Cutting 4-vinylbiphenyl into fragments: lower bounds in the Hubbard model

The molecule is C₁₄H₁₂, with the SMILES C=Cc1ccc(-c2ccccc2)cc1. Its 14 carbons, numbered in that order, have one π orbital each, and the 15 bonds are 1–2–…–12, 13–14, 3–14, 6–13 and 7–12. The Hamiltonian is H = −t Σ hᵢⱼ + U Σ nᵢ↑nᵢ↓, where hᵢⱼ = Σσ (c†ᵢσ cⱼσ + h.c.) hops along a bond. Here t = 1 and U = 4, so energies are in units of t.

We bound E₀, the lowest energy of this finite lattice model with 14 π electrons, using interacting pieces of at most six atoms.

Bounds are rounded outwards (lower ones down, upper ones up), unless marked “about”. Gaps and percentages come from the printed numbers.

From above, the best determinant found, which breaks spin symmetry with |n↑ − n↓| up to 0.87, gives −6.970 and a matrix-product state of bond dimension 200 gives E₀ ≤ −8.736, with a hopping energy of −15.0. For a lower bound, put xᵢ = nᵢ − 1 and qᵢ = xᵢ²/2. Since Σxᵢ = 0, the on-site terms equal 4Σqᵢ. If H is cut into pieces, E₀ is at least the sum of their lowest eigenvalues, each taken over all electron numbers N and spins S (Anderson's bound).

Start with the stars (an atom and its neighbours). A piece that lies inside a larger one is dropped. Each term is shared equally among those of the 13 pieces that contain it. Like pieces share a row.

piece | how many | N, S | energy ≥
−h₁₂ − (1/2)h₂₃ + 4q₁ + 2q₂ + q₃ | 1 | 3, 1/2 | −1.162
−(1/2)(h₂₃ + h₃₄ + h₃,₁₄) + 2q₂ + q₃ + (4/3)(q₄ + q₁₄) | 1 | 4, 1 | −1.043
−(1/2)(h₃₄ + h₄₅) + q₃ + (4/3)(q₄ + q₅) | 6 | 3, 1/2 | −0.825
−(1/2)(h₅₆ + h₆₇ + h₆,₁₃) + (4/3)(q₅ + q₁₃) + q₆ + q₇ | 2 | 4, 1 | −1.116
−(1/2)(h₈₉ + h₉,₁₀) + (4/3)(q₈ + q₉ + q₁₀) | 3 | 3, 1/2 | −0.794

So E₀ ≥ −1.162 − 1.043 − 6×0.825 − 2×1.116 − 3×0.794 = −11.769. The pieces' ground states disagree: ⟨h₅₆⟩ is 1.02 in {5, 6, 7, 13} but 1.32 in {4, 5, 6} (the symmetry-averaged trial state has 1.00), and ⟨q₃⟩ is 0.045 in {1, 2, 3} but 0.168 in {2, 3, 4, 14} (the trial state has 0.128). Moving a little of a term to the piece where it contributes the higher energy raises the sum.

The next table tunes the shares, then adds a free-electron piece that spans the whole graph (its minimum is −Σ|one-electron levels|), and then lets overlapping pieces trade terms Sᵢ·Sⱼ, xᵢxⱼ and longer hops that cancel in the sum. A linking piece is a bond that those rings miss, with its neighbours if that makes at most six.

pieces | how many | atoms in each | equal | tuned | free piece | trades | gap/hopping energy | seconds
bonds | 15 | 2 | −19.20 | −19.11 | −15.10 | −15.10 | 42% | 1.6
stars | 13 | 3–4 | −11.77 | −10.36 | −10.36 | −10.27 | 10% | 3.1
connected triples | 19 | 3 | −12.73 | −11.39 | −11.31 | −11.29 | 17% | 3.3
hexagons with linking pieces | 4 | 5–6 | −10.25 | −9.47 | −9.47 | −9.35 | 4.1% | 12
connected sets of four | 27 | 4 | −12.51 | −10.04 | −10.04 | −9.72 | 6.6% | 11
bonds with all their neighbours | 14 | 4–6 | −11.62 | −9.85 | −9.85 | −9.54 | 5.4% | 15

For the hexagons with linking pieces, the three steps remove 52%, 0% and 8% of the equal shares' gap. Without the free piece, the tuned bonds do worse than simply dropping U, which gives about −18.81.

Here is a whole certificate on the hexagons with linking pieces, with the shares from the column “trades” rounded. One piece is left with no terms. A piece's slack is its mean in the trial state less its bound.

piece | copies | N, S | energy ≥ | slack
−(h₁₂ + h₂₃) − 0.45(h₃₄ + h₃,₁₄) + 4(q₁ + q₂) + 3.05q₃ + 0.4(q₄ + q₁₄) − 0.15(x₃x₄ + x₃x₁₄) − 0.35x₄x₁₄ + 0.05(S₃·S₄ + S₃·S₁₄) + 0.35S₄·S₁₄ | 1 | 4, 0 or 6, 0 | −1.748 | 0.082
−0.55(h₃₄ + h₃,₁₄) − (h₄₅ + h₁₃,₁₄) − 0.65(h₅₆ + h₆,₁₃) + 0.95q₃ + 3.6(q₄ + q₁₄) + 3.9(q₅ + q₁₃) + 1.2q₆ + 0.15(x₃x₄ + x₃x₁₄ + x₅x₁₃) + 0.35x₄x₁₄ − 0.1(x₅x₆ + x₆x₁₃) − 0.05(S₃·S₄ + S₃·S₁₄) − 0.35S₄·S₁₄ − 0.15(S₅·S₆ + S₆·S₁₃) − 0.1S₅·S₁₃ | 1 | 6, 0 | −2.755 | 0.209
−0.35(h₅₆ + h₆,₁₃) − h₆₇ − 0.55(h₇₈ + h₇,₁₂) + 0.1(q₅ + q₁₃) + 2.8q₆ + 3.95q₇ + 0.5(q₈ + q₁₂) + 0.1(x₅x₆ + x₆x₁₃) − 0.15(x₅x₁₃ + x₈x₁₂) + 0.25(x₇x₈ + x₇x₁₂) + 0.15(S₅·S₆ + S₆·S₁₃) + 0.1S₅·S₁₃ + 0.4(S₇·S₈ + S₇·S₁₂) + 0.45S₈·S₁₂ | 1 | 6, 0 | −1.981 | 0.241
−0.45(h₇₈ + h₇,₁₂) − (h₈₉ + h₉,₁₀ + h₁₀,₁₁ + h₁₁,₁₂) + 0.05q₇ + 3.5(q₈ + q₁₂) + 4(q₉ + q₁₀ + q₁₁) − 0.25(x₇x₈ + x₇x₁₂) + 0.15x₈x₁₂ − 0.4(S₇·S₈ + S₇·S₁₂) − 0.45S₈·S₁₂ | 1 | 6, 0 | −2.865 | 0.080

So E₀ ≥ −1.748 − 2.755 − 1.981 − 2.865 = −9.349. The slacks add up to 0.612, which is this certificate's gap up to rounding, and 39% of that lies in the piece on {5, 6, 7, 8, 12, 13}. At best, −9.349 ≤ E₀ ≤ −8.736.